Sum-rule bounds on the polarizability of FSN

FSN lies in the yz plane, with z pointing from S to N and F on the +y side. It has F–S = 1.69 Å, S–N = 1.46 Å and ∠FSN = 117°. Ĥ is the Coulomb Hamiltonian of 8 electrons (24 more are frozen) in 8 orbitals: 11a′² 12a′² 3a″² 13a′² of Hartree–Fock (RHF) in aug-cc-pVDZ, and the 4 virtual combinations spanning their coupled response to an electric field along x. Its rounded integrals define a finite-basis problem, not the continuum one. Energies are in Eh, with totals counted from E(RHF) = −551.344 Eh. The Fock levels are 11a′ −0.666 (52% on F), 12a′ −0.558 (51% on N), 3a″ −0.520 (52% on S), 13a′ −0.469 (66% on N), v₁ 0.118, v₂ 0.212, v₃ 0.335 and v₄ 0.601. Percentages are uncertified weights of orbitals on atoms and, below, of vectors in excitations i → a of the RHF determinant (only the largest are listed).

ψ is the lowest of 900 ¹A′ states (in Cs). An excited state n, at ω above it, has strength s = |⟨n|X|ψ⟩|², where X sums the electrons' coordinates. Bound α_xx = 2Σs/ω in atomic units, from the sums m_k = Σsωᵏ, which are expectation values in ψ, and a sharp floor under ω. Bounds are rounded outwards. Widths are taken from the printed bounds; other table entries, intermediate steps and diagnostics use unrounded values.

X takes ψ into 864 excited ¹A″ states, as 48% 3a″ → v₂, 15% 12a′ → v₃ and 8.2% 11a′ → v₄. The lowest (95% 13a′ → v₁) has ω ≥ Δ = 0.267. Both ψ and Δ come from an untimed diagonalization, and are then verified. The sums are m₀ = 4.12235, m₁ = 2.63628, m₂ = 1.84592 and m₃ = 1.41577. Putting every ω at Δ gives Unsöld's α_xx ≤ 2m₀/Δ = 8.2447/0.267 ≈ 30.9. The mean is a₁ = m₁/m₀ = 0.63951, so by convexity α_xx ≥ 8.2447/0.63951 ≈ 12.8. With the variance b₁² = m₂/m₀ − a₁² ≈ 0.03881, the worst case is a 2×2 matrix with elements a₁, b₁ and a* that has one level at Δ. That needs a* = 0.267 + 0.03881/(0.63951 − 0.267) ≈ 0.3712, so α_xx ≤ 8.2447/(0.63951 − 0.03881/0.3712) ≈ 15.5. From m₃ the true element is a₂ ≈ 0.8311, and 8.2447/(0.63951 − 0.03881/0.8311) ≈ 13.90 is a lower bound again. In general the sums through m_2k fix k Lanczos steps, and α_xx = 2m₀/(a₁ − b₁²/(a₂ − b₂²/…)). As the derivatives of 1/ω alternate in sign, this is too low when cut off after a_k (Gauss), and too high when closed by the a* that puts a pole at Δ (Radau):
k | a_k | b_k | a* | α_xx ≥ | ≤ | width/middle
1 | 0.6395 | 0.1970 | 0.3712 | 12.8 | 15.5 | 19%
2 | 0.8311 | 0.2885 | 0.4480 | 13.90 | 14.24 | 2.4%
3 | 0.9998 | 0.6156 | 0.9538 | 14.030 | 14.130 | 0.71%
4 | 1.572 | 0.8131 | 1.337 | 14.076 | 14.112 | 0.26%
5 | 1.874 | 0.8094 | 1.487 | 14.096 | 14.108 | 0.085%
6 | 2.128 | 0.9597 | 1.703 | 14.1029 | 14.1062 | 0.023%

The 6 steps take 6 ms. At k = 2, Gauss puts the rounded strengths 2.963 at 0.516 and 1.160 at 0.954, and Radau 0.302 at 0.267, 3.192 at 0.592 and 0.629 at 1.060. The uncertified spectrum's main lines are 0.352 at 0.478 (51% 3a″ → v₂), 1.39 at 0.508 (45% 3a″ → v₂) and 0.940 at 0.626 (86% 12a′ → v₃). Radau's pole at Δ gives 16% of its bound, and the real level 7.7% of α_xx. The upper side has 39% of the unrounded slack. The oscillator strengths sum to 2m₁ = 5.27, against 8 active electrons.

For comparison, coupled Hartree–Fock with all electrons and all of aug-cc-pVDZ gives α_xx = 19.2 (uncertified). At a frequency ν < 0.267, 2/ω becomes 1/(ω − ν) + 1/(ω + ν). At k = 6, the ν² coefficient of α_xx lies in [55.02, 55.57], and α_xx(ν) in:
ν | k = 1 | k = 2 | k = 6
0.08 | [13.0, 16.2] | [14.20, 14.67] | [14.4695, 14.4774]
0.16 | [13.7, 19.7] | [15.1, 16.4] | [15.795, 15.852]
0.24 | [15.0, 44.9] | [17.2, 26.0] | [19.9, 21.7]

Changing ∠FSN from 117°, with new orbitals:
∠FSN | Δ | m₀ | a₁ | b₁ | α_xx at k = 1 | at k = 6
90° | 0.269 | 3.992 | 0.6381 | 0.189 | [12.5, 14.8] | [13.6152, 13.6186]
140° | 0.249 | 4.065 | 0.6258 | 0.207 | [12.9, 16.1] | [14.5267, 14.5309]

So α_xx rises at each step from 90° to 140°.